Four particles on a line with contact forces, of masses 1, 1, 1 and ∞

In the 1D continuum (ħ = 1), four particles with masses 1, 1, 1 and ∞ have
H = p₁²/2 + p₂²/2 + p₃²/2 − 2δ(x₁₃) − 2δ(x₁₄) − 2δ(x₂₃) − 4δ(x₂₄) − δ(x₃₄).
E is the bottom of the spectrum, with particle 4 fixed, with no exchange symmetry imposed. Here xᵢⱼ = xᵢ − xⱼ.

Final and intermediate bounds are rounded outwards (lower ones down, upper ones up). Percentage gaps come from the printed bounds.

1. Pairs. If the momentum k is conjugate to a separation x, the lowest level of ak² − gδ(x) is −g²/(4a). A sum of such terms is at least the sum of their minima, and repulsions can be dropped. If each particle splits its kinetic energy equally among its attractive pairs, they get a = 5/12, 1/4, 5/12, 1/4, 1/6, and E ≥ −(2·4/(5/12) + 4/(1/4) + 16/(1/4) + 1/(1/6))/4 = −26.3.

2. Local energy. The kinks of ψ = exp(−(|x₁₃| + 2|x₁₄| + |x₂₃| + 4|x₂₄| + |x₃₄|)) cancel every δ. With the particles in a given order, ψ decays along each gap at a rate that sums the coefficients across it. Let Q = Σ (change of rate at a particle)²/(its mass). With rates in units of 1, Hψ/ψ = −(1/2)Q. Up to symmetry the orders are
1234: rates 3, 8, 7; Q = 3² + 5² + 1² = 35
1243: rates 3, 8, 3; Q = 3² + 5² + 3² = 43
1324: rates 3, 4, 7; Q = 3² + 1² + 3² = 19
1342: rates 3, 4, 5; Q = 3² + 1² + 5² = 35
1423: rates 3, 6, 3; Q = 3² + 3² + 3² = 27
1432: rates 3, 6, 5; Q = 3² + 1² + 5² = 35
2134: rates 5, 8, 7; Q = 5² + 3² + 1² = 35
2143: rates 5, 8, 3; Q = 5² + 3² + 3² = 43
2314: rates 5, 6, 7; Q = 5² + 1² + 1² = 27
2413: rates 5, 4, 3; Q = 5² + 1² + 3² = 35
3124: rates 3, 4, 7; Q = 3² + 1² + 3² = 19
3214: rates 3, 6, 7; Q = 3² + 3² + 1² = 19
By Barta's inequality a worst order, 1243, gives E ≥ −(1/2)·43 = −21.5.

3. The same ψ as a trial state. An order's weight is its relative multiplicity (1 unless marked) over the product of its rates:
Σ weights = 1/168 + 1/72 + 1/84 + 1/60 + 1/54 + 1/90 + 1/280 + 1/120 + 1/210 + 1/60 + 1/84 + 1/126 = 124/945 ≤ 0.13122,
Σ weights·Q = 35/168 + 43/72 + 19/84 + 35/60 + 27/54 + 35/90 + 35/280 + 43/120 + 27/210 + 35/60 + 19/84 + 19/126 = 428/105 ≥ 4.0761,
so E ≤ −(1/2)·4.0761/0.13122 ≤ −15.53.

Result: −21.5 ≤ E ≤ −15.53. Relative to the trial state's total binding, 15.53, the gaps are 69.3% (equal shares) and 38.4% (local energy). Orders equivalent to 1243 hold 10.6% of ψ², and those equivalent to 1423, with the largest weight, hold 14.1%.

The same argument bounds each pair of fragments. Their largest Q add up to one of these values, each shown for one split:
234 and 1: 5² + 2² = 29
134 and 2: 3² + 2² = 13
124 and 3: 2² + 4² = 20
123 and 4: 1² + 1² + 2² = 6
34 and 12: 1² = 1
24 and 13: 4² + 1² + 1² = 18
So the break-up threshold is at least −(1/2)·29 = −14.5, and the cluster is bound by at least 1.03.

Second case. Four particles with masses 1, 1, 1 and ∞ have
H = p₁²/2 + p₂²/2 + p₃²/2 − 6δ(x₁₂) − δ(x₁₃) − 4δ(x₁₄) − 4δ(x₂₃) − δ(x₃₄).

1. Pairs. If each particle splits its kinetic energy equally among its attractive pairs, they get a = 5/12, 1/3, 1/6, 5/12, 1/6, and E ≥ −(36/(5/12) + 1/(1/3) + 16/(1/6) + 16/(5/12) + 1/(1/6))/4 = −57.45.

2. Local energy. The kinks of ψ = exp(−(1/2)(6|x₁₂| + |x₁₃| + 8|x₁₄| + 4|x₂₃| + 2|x₃₄|)) cancel every δ. With rates in units of 1/2, Hψ/ψ = −(1/8)Q. Up to symmetry the orders are
1234: rates 15, 13, 10; Q = 15² + 2² + 3² = 238
1243: rates 15, 13, 7; Q = 15² + 2² + 7² = 278
1324: rates 15, 20, 10; Q = 15² + 5² + 10² = 350
1342: rates 15, 20, 10; Q = 15² + 5² + 10² = 350
1423: rates 15, 9, 7; Q = 15² + 2² + 7² = 278
1432: rates 15, 9, 10; Q = 15² + 1² + 10² = 326
2134: rates 10, 13, 10; Q = 10² + 3² + 3² = 118
2143: rates 10, 13, 7; Q = 10² + 3² + 7² = 158
2314: rates 10, 9, 10; Q = 10² + 1² + 1² = 102
2413: rates 10, 20, 7; Q = 10² + 13² + 7² = 318
3124: rates 7, 20, 10; Q = 7² + 13² + 10² = 318
3214: rates 7, 9, 10; Q = 7² + 2² + 1² = 54
By Barta's inequality a worst order, 1324, gives E ≥ −(1/8)·350 = −43.75.

3. The same ψ as a trial state.
Σ weights = 1/1950 + 1/1365 + 1/3000 + 1/3000 + 1/945 + 1/1350 + 1/1300 + 1/910 + 1/900 + 1/1400 + 1/1400 + 1/630 ≤ 0.0097062,
Σ weights·Q = 238/1950 + 278/1365 + 350/3000 + 350/3000 + 278/945 + 326/1350 + 118/1300 + 158/910 + 102/900 + 318/1400 + 318/1400 + 54/630 ≥ 2.0124,
so E ≤ −(1/8)·2.0124/0.0097062 ≤ −25.91.

Result: −43.75 ≤ E ≤ −25.91. Relative to the trial state's total binding, 25.91, the gaps are 122% (equal shares) and 68.9% (local energy). Orders equivalent to 1324 hold 3.4% of ψ², and those equivalent to 3214, with the largest weight, hold 16.4%.

The same argument bounds each pair of fragments. Their largest Q add up to one of these values, each shown for one split:
234 and 1: 4² + 6² = 52
134 and 2: 9² + 3² = 90
124 and 3: 14² + 6² = 232
123 and 4: 7² + 3² + 10² = 158
34 and 12: 2² + 6² + 6² = 76
24 and 13: 1² + 1² = 2
23 and 14: 4² + 4² + 8² = 96
So the break-up threshold is at least −(1/8)·232 = −29, which is too low for −25.91 to prove binding.

Third case. Four particles with masses 1, 1, 1 and ∞ have
H = p₁²/2 + p₂²/2 + p₃²/2 − 2δ(x₁₂) − 4δ(x₁₃) − δ(x₁₄) − 6δ(x₂₃).

1. Pairs. If each particle splits its kinetic energy equally among its attractive pairs, they get a = 5/12, 5/12, 1/6, 1/2, and E ≥ −(4/(5/12) + 16/(5/12) + 1/(1/6) + 36/(1/2))/4 = −31.5.

2. Local energy. The kinks of ψ = exp(−(|x₁₂| + 2|x₁₃| + |x₁₄| + 3|x₂₃|)) cancel every δ. With rates in units of 1, Hψ/ψ = −(1/2)Q. Up to symmetry the orders are
1234: rates 4, 6, 1; Q = 4² + 2² + 5² = 45
1243: rates 4, 6, 5; Q = 4² + 2² + 5² = 45
1324: rates 4, 5, 1; Q = 4² + 1² + 4² = 33
1342: rates 4, 5, 4; Q = 4² + 1² + 4² = 33
1423: rates 4, 3, 5; Q = 4² + 2² + 5² = 45
1432: rates 4, 3, 4; Q = 4² + 1² + 4² = 33
2134: rates 4, 6, 1; Q = 4² + 2² + 5² = 45
2143: rates 4, 6, 5; Q = 4² + 2² + 5² = 45
2314: rates 4, 3, 1; Q = 4² + 1² + 2² = 21
2413: rates 4, 5, 5; Q = 4² + 5² = 41
3124: rates 5, 5, 1; Q = 5² + 4² = 41
3214: rates 5, 3, 1; Q = 5² + 2² + 2² = 33
By Barta's inequality a worst order, 1234, gives E ≥ −(1/2)·45 = −22.5.

3. The same ψ as a trial state.
Σ weights = 1/24 + 1/120 + 1/20 + 1/80 + 1/60 + 1/48 + 1/24 + 1/120 + 1/12 + 1/100 + 1/25 + 1/15 = 0.4,
Σ weights·Q = 45/24 + 45/120 + 33/20 + 33/80 + 45/60 + 33/48 + 45/24 + 45/120 + 21/12 + 41/100 + 41/25 + 33/15 = 14,
so E ≤ −(1/2)·14/0.4 = −17.5.

Result: −22.5 ≤ E ≤ −17.5. Relative to the trial state's total binding, 17.5, the gaps are 80.0% (equal shares) and 28.6% (local energy). Orders equivalent to 1234 hold 10.4% of ψ², and those equivalent to 2314, with the largest weight, hold 20.8%.

The same argument bounds each pair of fragments. Their largest Q add up to one of these values, each shown for one split:
234 and 1: 3² + 3² = 18
134 and 2: 3² + 2² = 13
124 and 3: 2² + 1² = 5
123 and 4: 4² + 1² + 5² = 42
34 and 12: 1² + 1² = 2
24 and 13: 2² + 2² = 8
23 and 14: 3² + 3² + 1² = 19
So the break-up threshold is at least −(1/2)·42 = −21, which is too low for −17.5 to prove binding.